Sobolev-type inequalities for a linear-plus-cubic potential on the line

(a) A particle on the line has H = −d²/dx² + V with V = |x|³ + |x|/4 (ħ²/2m = 1). E₀ is its lowest energy. Bound E₀ from below by integrals over the classically allowed region.
(b) As in (a), with V = 2|x|³ + |x|/4.
(c) As in (a), with V = 9|x|³ + |x|/4.

Bounds are rounded outwards (lower ones down, upper ones up), and integrals are rounded up. Gaps and percentages come from the rounded numbers as printed.

(a) The ground state has no node, so work among even states. By symmetry all formulas are written for x > 0.

On the line, a well −v binds with energy at most κ², where κ^(2p − 1) = Cₚ∫vᵖ, C₁ = 1/2, C₂ = 3/16 and C₃ = 5/36 (Keller's sharp form of Sobolev's inequality). V increases, so with μ = V(R) it is at least μ − v, where v = μ − V on |x| < R and 0 elsewhere.

With x = Rs, μ − V = a(1 − s³) + b(1 − s), where a = R³ and b = R/4. With Iₚ = ∫vᵖ over (0, R), E₀ ≥ μ − (2CₚIₚ)^(2/(2p − 1)).

I₁ = R(3a/4 + b/2) = 3R⁴/4 + R²/8. At R = 0.9, with each term rounded up, that is at most 0.4921 + 0.1013 = 0.5934, so E₀ ≥ 0.9³ + (1/4)·0.9 − (0.5934)² > 0.6018.

I₂ = R(9a²/14 + 9ab/10 + b²/3) = 9R⁷/14 + 9R⁵/40 + R³/48. At R = 1.3, with each term rounded up, that is at most 4.034 + 0.836 + 0.046 = 4.916, so E₀ ≥ 1.3³ + (1/4)·1.3 − ((3/8)·4.916)^(2/3) > 1.0185.

I₃ = R(81a³/140 + 351a²b/280 + 19ab²/20 + b³/4) = 81R¹⁰/140 + 351R⁸/1120 + 19R⁶/320 + R⁴/256. At R = 1.5, with each term rounded up, that is at most 33.37 + 8.04 + 0.68 + 0.02 = 42.11, so E₀ ≥ 1.5³ + (1/4)·1.5 − ((5/18)·42.11)^(2/5) > 1.0755.

Upper bound. The mean energy of any trial state is at least E₀. The state ψ = e^(−a²x²/2) has ⟨xⁿ⁺²⟩/⟨xⁿ⟩ = (n + 1)/(2a²) and ⟨x⟩ = 1/(√π·a), and kinetic energy a²/2. So ⟨H⟩ = a²/2 + 1/(√π·a³) + 1/(4√π·a), which has a minimum near a = 1.13, and a = 9/8 gives E₀ ≤ 81/128 + 512/(729√π) + 2/(9√π) < 1.1545.

So 1.0755 ≤ E₀ ≤ 1.1545, a gap of 6.9% of the zero-point energy. Numerically (uncertified) E₀ ≈ 1.15044. On the same scale the lower bounds 0.6018, 1.0185 and 1.0755 miss it by 48%, 11% and 6.5%, and the upper by 0.35%.

(b) With x = Rs, μ − V = a(1 − s³) + b(1 − s), where a = 2R³ and b = R/4.

I₁ = R(3a/4 + b/2) = 3R⁴/2 + R²/8. At R = 0.8, with each term rounded up, that is at most 0.6144 + 0.08 = 0.6944, so E₀ ≥ 2·0.8³ + (1/4)·0.8 − (0.6944)² > 0.7418.

I₂ = R(9a²/14 + 9ab/10 + b²/3) = 18R⁷/7 + 9R⁵/20 + R³/48. At R = 1.2, with each term rounded up, that is at most 9.22 + 1.12 + 0.04 = 10.38, so E₀ ≥ 2·1.2³ + (1/4)·1.2 − ((3/8)·10.38)^(2/3) > 1.2815.

I₃ = R(81a³/140 + 351a²b/280 + 19ab²/20 + b³/4) = 162R¹⁰/35 + 351R⁸/280 + 19R⁶/160 + R⁴/256. At R = 1.3, with each term rounded up, that is at most 63.81 + 10.23 + 0.58 + 0.02 = 74.64, so E₀ ≥ 2·1.3³ + (1/4)·1.3 − ((5/18)·74.64)^(2/5) > 1.3564.

Upper bound. The state ψ = e^(−a²x²/2) has ⟨xⁿ⁺²⟩/⟨xⁿ⟩ = (n + 1)/(2a²) and ⟨x⟩ = 1/(√π·a), and kinetic energy a²/2. So ⟨H⟩ = a²/2 + 2/(√π·a³) + 1/(4√π·a), which has a minimum near a = 1.29, and a = 13/10 gives E₀ ≤ 169/200 + 2000/(2197√π) + 5/(26√π) < 1.4671.

So 1.3564 ≤ E₀ ≤ 1.4671, a gap of 7.6% of the zero-point energy. Numerically (uncertified) E₀ ≈ 1.46123. On the same scale the lower bounds 0.7418, 1.2815 and 1.3564 miss it by 49%, 12% and 7.2%, and the upper by 0.40%.

(c) With x = Rs, μ − V = a(1 − s³) + b(1 − s), where a = 9R³ and b = R/4.

I₁ = R(3a/4 + b/2) = 27R⁴/4 + R²/8. At R = 0.6, with each term rounded up, that is at most 0.8748 + 0.045 = 0.9198, so E₀ ≥ 9·0.6³ + (1/4)·0.6 − (0.9198)² > 1.247.

I₂ = R(9a²/14 + 9ab/10 + b²/3) = 729R⁷/14 + 81R⁵/40 + R³/48. At R = 0.9, with each term rounded up, that is at most 24.91 + 1.2 + 0.02 = 26.13, so E₀ ≥ 9·0.9³ + (1/4)·0.9 − ((3/8)·26.13)^(2/3) > 2.206.

I₃ = R(81a³/140 + 351a²b/280 + 19ab²/20 + b³/4) = 59049R¹⁰/140 + 28431R⁸/1120 + 171R⁶/320 + R⁴/256. At R = 1, with each term rounded up, that is at most 421.8 + 25.4 + 0.6 + 0.1 = 447.9, so E₀ ≥ 9 + 1/4 − ((5/18)·447.9)^(2/5) > 2.364.

Upper bound. The state ψ = e^(−a²x²/2) has ⟨xⁿ⁺²⟩/⟨xⁿ⟩ = (n + 1)/(2a²) and ⟨x⟩ = 1/(√π·a), and kinetic energy a²/2. So ⟨H⟩ = a²/2 + 9/(√π·a³) + 1/(4√π·a), which has a minimum near a = 1.73, and a = 7/4 gives E₀ ≤ 49/32 + 576/(343√π) + 1/(7√π) < 2.560.

So 2.364 ≤ E₀ ≤ 2.560, a gap of 7.7% of the zero-point energy. Numerically (uncertified) E₀ ≈ 2.5464. On the same scale the lower bounds 1.247, 2.206 and 2.364 miss it by 51%, 13% and 7.2%, and the upper by 0.53%.